Error bounds on the C3–C4 π bond order in p-xylylene

p-Xylylene, C₈H₈, is the planar ring C(CH₂)–CH–CH–C(CH₂)–CH–CH, numbered 1 to 6 in that order, with C7 on C1 and C8 on C4. The ring atoms lie on a circle in the yz plane, with z pointing from its centre to C1 and numbers increasing from +z towards +y, and outside bonds are radial (120° angles within substituents). Its bonds, and their symmetric copies, are C1–C2 = 1.46, C2–C3 = 1.36, C1–C7 = 1.36 and C–H = 1.09 Å. Ĥ is the Coulomb Hamiltonian of 8 π electrons (48 more are frozen) in 8 orbitals: π₁² π₂² π₃² π₄² of Hartree–Fock (RHF) in cc-pVDZ, and the 4 virtual π combinations closest to the STO-3G space. Its rounded integrals define a finite-basis problem, not the continuum one. Energies are in mEh, with totals counted from E(RHF) = −307.572 Eh. The Fock levels are π₁ −508 (17% each on C1 and C4), π₂ −406 (25% each on C1 and C4), π₃ −363, π₄ −267 (27% each on C7 and C8), π₅ 145 (25% each on C7 and C8), π₆ 267, π₇ 329 (27% each on C1 and C4) and π₈ 476 (18% each on C1 and C4). Percentages are uncertified weights of orbitals on atoms and, below, of vectors in excitations i → a of the RHF determinant (only the largest are listed).

ψ is the lowest of 480 ¹Ag states (in D₂h), and A is the C3–C4 π bond order, ½(u†v + v†u) summed over spin, for their atomic p_x orbitals u and v, averaged over its D₂h images. Operators are projected on these states. Atomic orbitals are the valence STO-3G functions, projected on the active orbitals and Löwdin-orthogonalized. Enclose ⟨A⟩ in ψ from the means E, a and standard deviations σ, Δ of Ĥ, A in trial states φ: the normalized Møller–Plesset wavefunctions through a given order. A sharp floor under the second level may be used. Bounds are rounded outwards. Widths are taken from the printed bounds; other table entries, intermediate steps and diagnostics use unrounded values.

As an exception, ratios quoted in the text come from the printed numbers. Bounds on sin θ are rounded up, and the worst-case cos θ down.

The one-electron matrix of A has the rounded eigenvalues −0.177 (×2), 0 (×4), 0.177 (×2). Filling the unrounded ones from either end with 4 pairs gives A₋ = −0.71 ≤ A ≤ A₊ = 0.71. Shell by shell, RHF gives 2×0.1534 (π₁) + 2×0.0784 (π₂) − 2×0.0713 (π₄) ≈ 0.321. The determinant's Δ² = 2×0.0959² (π₂ → π₅) + 2×0.0952² (π₄ → π₇) + 2×0.0658² (π₁ → π₇) + 2×0.0600² (π₂ → π₈) ≈ 0.229², and its σ² = 270² is 9.8% π₂ π₄ → π₅ π₇, 8.4% π₃² → π₆² and 7.1% π₁ π₃ → π₅ π₆. The second ¹Ag level (30% π₄² → π₅²), rounded down, is β = 153. A verified Cholesky factorization of Ĥ − β plus a rank-one term proves that only ψ lies below it (this step needs the whole matrix, and is not timed below).

Write ψ = φ cos θ + χ sin θ, with χ ⊥ φ. Any admixture of levels above β adds to the spread of φ's energy, so (Temple, Eckart) tan θ ≤ σ/(β − E), which for order 1 is 126.8/(153 + 78.0): at worst, sin θ = 0.482 and cos θ = 0.8761. If B ⪰ 0 has mean b in φ, Cauchy–Schwarz gives ⟨B⟩ ≥ ⟨ψ|B|φ⟩²/b ≥ (b cos θ − Δ sin θ)²/b for a positive bracket (Weinhold). Here a = 0.319 and Δ = 0.2337. For B = A + 0.71 the bracket is 1.029×0.8761 − 0.2337×0.482 = 0.789, so ⟨A⟩ ≥ −0.71 + 0.789²/1.029 ≈ −0.11. For B = 0.71 − A the bracket is 0.391×0.8761 − 0.2337×0.482 = 0.230, so ⟨A⟩ ≤ 0.71 − 0.230²/0.391 ≈ 0.58.

The same steps for each trial state, with the milliseconds taken to find it, give:
φ | dimension | ms | E | σ | a | Δ | sin θ ≤ | lower | upper
RHF | 1 | <0.1 | 0.0 | 270 | 0.321 | 0.229 | 0.870 | −0.62 | A₊
order 1 | 49 | 0.1 | −78.0 | 127 | 0.319 | 0.234 | 0.482 | −0.11 | 0.58
order 2 | 327 | 0.2 | −94.8 | 71.7 | 0.316 | 0.240 | 0.278 | 0.11 | 0.47
order 3 | 475 | 0.3 | −99.6 | 42.9 | 0.314 | 0.244 | 0.168 | 0.20 | 0.41
order 4 | 480 | 0.4 | −101.1 | 25.4 | 0.313 | 0.246 | 0.0996 | 0.25 | 0.37
order 6 | 480 | 0.6 | −101.7 | 8.44 | 0.313 | 0.248 | 0.0332 | 0.295 | 0.331
order 8 | 480 | 0.7 | −101.8 | 2.68 | 0.314 | 0.249 | 0.0106 | 0.308 | 0.320

The RHF value, 0.32101, is first excluded by order 8, and that proves that correlation in this space lowers ⟨A⟩ by 0.001 to 0.014. The width at order 8 is 2.0 times 0.00597, the distance from RHF's 0.32101 to the uncertified true 0.31504.

Diagonalization (uncertified) gives E₀ = −101.81 and ⟨A⟩ = 0.3150, and locates the slack. For some of the trial states, the table compares the bound on sin θ that an exact E₀ would allow with the true value, and then shows what the error χ is made of and how much it changes ⟨A⟩:
φ | E − E₀ | Eckart's √((E − E₀)/(β − E₀)) | true sin θ | χ | unsigned cosine of χ and (A − a)φ | linear term, sin 2θ ⟨χ, Aφ⟩ | ⟨A⟩ − a
order 1 | 24 | 0.31 | 0.20 | 77% doubles | 0.047 | −0.0043 | −0.0043
order 2 | 7.0 | 0.17 | 0.11 | 62% doubles | 0.030 | −0.0015 | −0.0014
order 3 | 2.2 | 0.094 | 0.060 | 52% doubles | 0.034 | 0.00099 | 0.0011
order 4 | 0.73 | 0.054 | 0.034 | 47% doubles | 0.11 | 0.0019 | 0.0019
order 6 | 0.076 | 0.018 | 0.011 | 44% doubles | 0.29 | 0.0016 | 0.0016

At order 2, the bound on sin θ is 2.5 times the truth: it allows for an error only 255 above E₀, while the root-mean-square excitation is 672. For order 2, (A − a)φ is 89% singles and χ mainly doubles, and taking the two as parallel overstates the linear term 33-fold.

With order 8's sin θ ≤ 0.0106, the same quantity at some other places (* averaged over equivalent places) is bounded too:
place | range | RHF | a | Δ | lower | upper
C2–C3* | [−1, 1] | 0.902 | 0.839 | 0.283 | 0.832 | 0.845
C1–C7* | [−1, 1] | 0.888 | 0.824 | 0.297 | 0.817 | 0.830

This proves the order C3–C4 < C1–C7 < C2–C3.